Three bosons in a box, in one dimension

Three bosons (ħ = m = 1) move in the continuum between hard walls at x = ±8. They have the Gaussian repulsion w(r) = 0.5 exp(−r²). E is the lowest level, and E′ the second level.

Bounds, including those on one-particle levels and Onsager's cost, are rounded outwards (lower ones down, upper ones up). Gaps come from the printed numbers.

The lowest one-particle levels are:
orbital | free wavenumber | energy | certified at least
1 | (1/16)π | 0.019 | 0.019
2 | (1/8)π | 0.077 | 0.077
3 | (3/16)π | 0.173 | 0.173
4 | (1/4)π | 0.308 | 0.308
Dropping w gives E ≥ 3 × 0.019 = 0.057.

Onsager: w is positive definite, so the three particles with countercharges 0.4, 0.5 and 0.4 at −4, 0 and 4 have energy ≥ 0, self-terms included. In place of their repulsion, v gains 0.4w(|x + 4|) + 0.5w(|x|) + 0.4w(|x − 4|), at a cost of ½(3 + 0.4² + 0.5² + 0.4²)w(0) + 0.4w(4) + 0.16w(8) ≤ 0.893. The new levels give E ≥ 3 × 0.111 − 0.893 = −0.560, worse than dropping w.

A preliminary trial state gives E ≤ 0.2. Bazley's inequality w ≥ P[P(w + c)⁻¹P]⁻¹P − c holds for any projection P and shift c > 0. If P keeps the orbital products with energy under the cutoff 0.2 + 3c, all others stay at or above 0.2, and a finite matrix gives the bound. Projected singly, the pairs in the orbitals (1,1,1), even or odd under exchange, would trade means for harmonic means:
pair | number | ⟨w⟩ | 1/⟨1/(w + 0.1)⟩ − 0.1
(1,1) even | 3 | 0.082 | 0.027
First order is about 0.057 + 3 × 0.082 ≈ 0.303. The cutoff 0.5 keeps twelve states and gives 0.145. The best trial state's main configurations in the first eight orbitals have these uncertified weights.
orbitals | energy | in that matrix's lowest state | in the best trial state
(1,1,1) | 3 × 0.019 = 0.057 | 0.8671 | 0.6954
(1,2,2) | 0.019 + 2 × 0.077 = 0.173 | 0.0745 | 0.1499
(1,1,3) | 2 × 0.019 + 0.173 = 0.211 | 0.0507 | 0.1099
(1,3,3) | 0.019 + 2 × 0.173 = 0.365 | 0.0063 | 0.0092
(2,3,4) | 0.077 + 0.173 + 0.308 = 0.558 | left out | 0.0057
(1,4,4) | 0.019 + 2 × 0.308 = 0.635 | left out | 0.0055
(2,2,3) | 2 × 0.077 + 0.173 = 0.327 | 0.0006 | 0.0049
all others | – | 0.0008 | 0.0195

Rayleigh–Ritz gives upper bounds, and gaps are relative to w's effect, 0.137.
c | cutoff | states | lower | upper | gap | time
0.1 | 0.5 | 12 | 0.145 | 0.218 | 53% | 20 ms
0.3 | 1.1 | 43 | 0.180 | 0.199 | 14% | 20 ms
0.7 | 2.3 | 122 | 0.1915 | 0.1954 | 2.8% | 30 ms
1.5 | 4.7 | 350 | 0.19412 | 0.19443 | 0.23% | 60 ms
3 | 9.2 | 948 | 0.1943335 | 0.1943406 | 0.0052% | 0.35 s
At the fixed cutoff 4.7, c = 0.075 gives 0.19123, c = 0.75 gives 0.19385, c = 1.5 gives 0.19412 and c = 1.65 gives only the omitted states' 4.7 − 3 × 1.65 = −0.25. Altogether 0.1943335 ≤ E ≤ 0.1943406.

The same method encloses the other states.
state | bound without w | main orbitals and weight | lower | upper | minus E
second level | 0.115 | (1,1,2), 66% | 0.291947 | 0.291958 | [0.0976064, 0.0976245]
third level | 0.173 | (1,2,2), 42% | 0.362764 | 0.362779 | [0.1684234, 0.1684455]

Other repulsions give:
w | E | E′ − E
0.05 exp(−r²) | [0.08056, 0.08057] | [0.06299, 0.06302]
0.125 exp(−r²) | [0.10881, 0.10884] | [0.07026, 0.07033]
0.25 exp(−r²) | [0.14512, 0.14519] | [0.08078, 0.08092]
0.75 exp(−r²) | [0.22588, 0.22597] | [0.11048, 0.11069]